Weighted Anderson clusters for the spin-3/2 Heisenberg sawtooth chain with biquadratic exchange

Each cell n ∈ ℤ has spins aₙ and bₙ of length 3/2 (ħ = 1), and

H = Σₙ [aₙ·bₙ + bₙ·aₙ₊₁ − 0.5 aₙ·aₙ₊₁ − 0.1 [(aₙ·bₙ)² + (bₙ·aₙ₊₁)²] + 0.05 (aₙ·aₙ₊₁)²].

Bound the ground-state energy per cell, e, by sharing each coupling among its copies in a finite cluster, equally and then optimally.

Gaps come from the printed, rounded bounds.

If the translates of K add up to H, then e is at least K's lowest level. All bounds are verified and rounded outwards. On the consecutive sites a₁, b₁, a₂, equal shares give

K = a₁·b₁ + b₁·a₂ − (1/2) a₁·a₂ − (1/10) [(a₁·b₁)² + (b₁·a₂)²] + (1/20) (a₁·a₂)².

The sectors of K begin at −1683/320 ≈ −5.259 for total spin ½ (2 multiplets), −8.839 for 3/2 (4), −5.330 for 5/2 (3), −387/320 ≈ −1.209 for 7/2 (2) and 837/320 ≈ 2.616 for 9/2 (1). So e ≥ −8.839.

On the consecutive sites a₁, b₁, a₂, b₂, a₃ (written a₁…a₃), equal shares give

K = (1/2) (a₁·b₁ + a₂·b₂ + b₁·a₂ + b₂·a₃) − (1/4) (a₁·a₂ + a₂·a₃) − (1/20) [(a₁·b₁)² + (a₂·b₂)² + (b₁·a₂)² + (b₂·a₃)²] + (1/40) [(a₁·a₂)² + (a₂·a₃)²].

The lowest sectors of K begin at −7.545 for total spin ½ (20 multiplets), −8.590 for 3/2 (34), −7.376 for 5/2 (36) and −5.808 for 7/2 (30). So e ≥ −8.590.

The lowest multiplet has ⟨a₁·b₁⟩ = −3.14 and ⟨a₂·b₂⟩ = −2.70; ⟨b₁·a₂⟩ = −2.70 and ⟨b₂·a₃⟩ = −3.14; ⟨(a₁·b₁)²⟩ = 10.52 and ⟨(a₂·b₂)²⟩ = 8.72; ⟨(b₁·a₂)²⟩ = 8.72 and ⟨(b₂·a₃)²⟩ = 10.52. To first order, moving part of a positive coupling to a copy with a higher mean, or of a negative coupling to a copy with a lower mean, raises the level. Optimizing and rounding gives

K = 0.2 a₁·b₁ + 0.8 a₂·b₂ + 0.8 b₁·a₂ + 0.2 b₂·a₃ − 0.25 a₁·a₂ − 0.25 a₂·a₃ − 0.05 (a₁·b₁)² − 0.05 (a₂·b₂)² − 0.05 (b₁·a₂)² − 0.05 (b₂·a₃)² + 0.025 (a₁·a₂)² + 0.025 (a₂·a₃)².

The lowest sectors of K begin at −7.748 for total spin ½, −8.472 for 3/2, −7.616 for 5/2 and −6.549 for 7/2. So e ≥ −8.472.

Matrix-product states of bond dimension χ give e ≤ −7.885 (χ = 2), −8.106 (χ = 4), −8.187 (χ = 8), −8.200 (χ = 16) and −8.205 (χ = 32 to 48). For 7 of the 9 clusters tried, picked by their results, the table has the lower bound with equal shares, that level's total spin, and the bound with optimized shares. A gap is the distance to −8.205 as a fraction of that bound's depth below the infinite-temperature energy of −45/64.

cluster | spins | states | equal shares | total spin | gap | optimized | gap | time
a₁b₁a₂ | 3 | 64 | −8.839 | 3/2 | 8.5% | −8.839 | 8.5% | 0.01 s
a₁…b₂ | 4 | 256 | −8.839 | 0 | 8.5% | −8.839 | 8.5% | 0.01 s
a₁…a₃ | 5 | 1024 | −8.590 | 3/2 | 5.1% | −8.472 | 3.6% | 0.1 s
a₁…b₃ | 6 | 4096 | −8.563 | 0 | 4.8% | −8.471 | 3.5% | 0.9 s
b₁…a₄ | 6 | 4096 | −8.563 | 0 | 4.8% | −8.471 | 3.5% | 0.9 s
a₁…a₄ | 7 | 16384 | −8.481 | 3/2 | 3.7% | −8.351 | 1.9% | 0.9 s
b₁…b₄ | 7 | 16384 | −8.414 | 3/2 | 2.8% | −8.352 | 2.0% | 0.8 s

So −8.351 ≤ e ≤ −8.205. The lower bound comes from the row a₁…a₄, by a separate certificate that is not printed. On b₁…a₄ optimizing gains 0.092. With the rest kept equal, reweighting aₙ·bₙ and bₙ·aₙ₊₁ alone recovers 99.8% of the unrounded gain; aₙ·aₙ₊₁ alone, 38%; (aₙ·bₙ)² and (bₙ·aₙ₊₁)² alone, 87%; (aₙ·aₙ₊₁)² alone, 38% (separate gains need not add up).

On a₁…a₄, the rounded shares below, listed from left to right, prove e ≥ −8.352. This cluster's −8.351 in the table above uses the shares before rounding. At the optimum, some state of the lowest level gives all copies of a term one mean. The means are uncertified.

term | copies' means at equal shares | new shares | common mean at the optimum | trial state
aₙ·bₙ | −3.17, −2.83, −2.67 | 0.06, 0.55, 0.39 | −2.855 | −2.815
bₙ·aₙ₊₁ | −2.67, −2.83, −3.17 | 0.4, 0.54, 0.06 | −2.855 | −2.815
aₙ·aₙ₊₁ | 2.12, 2.02, 2.12 | −0.14, −0.22, −0.14 | 2.057 | 1.986
(aₙ·bₙ)² | 10.68, 9.17, 8.59 | −0.03, −0.04, −0.03 | 9.259 | 9.093
(bₙ·aₙ₊₁)² | 8.59, 9.17, 10.68 | −0.03, −0.04, −0.03 | 9.259 | 9.093
(aₙ·aₙ₊₁)² | 4.90, 4.77, 4.90 | 0.01, 0.03, 0.01 | 4.811 | 4.730

Periodic rings have the uncertified energies per cell −8.4708 for 3 cells (below [−8.351, −8.205]) and −8.3501 for 4 (inside).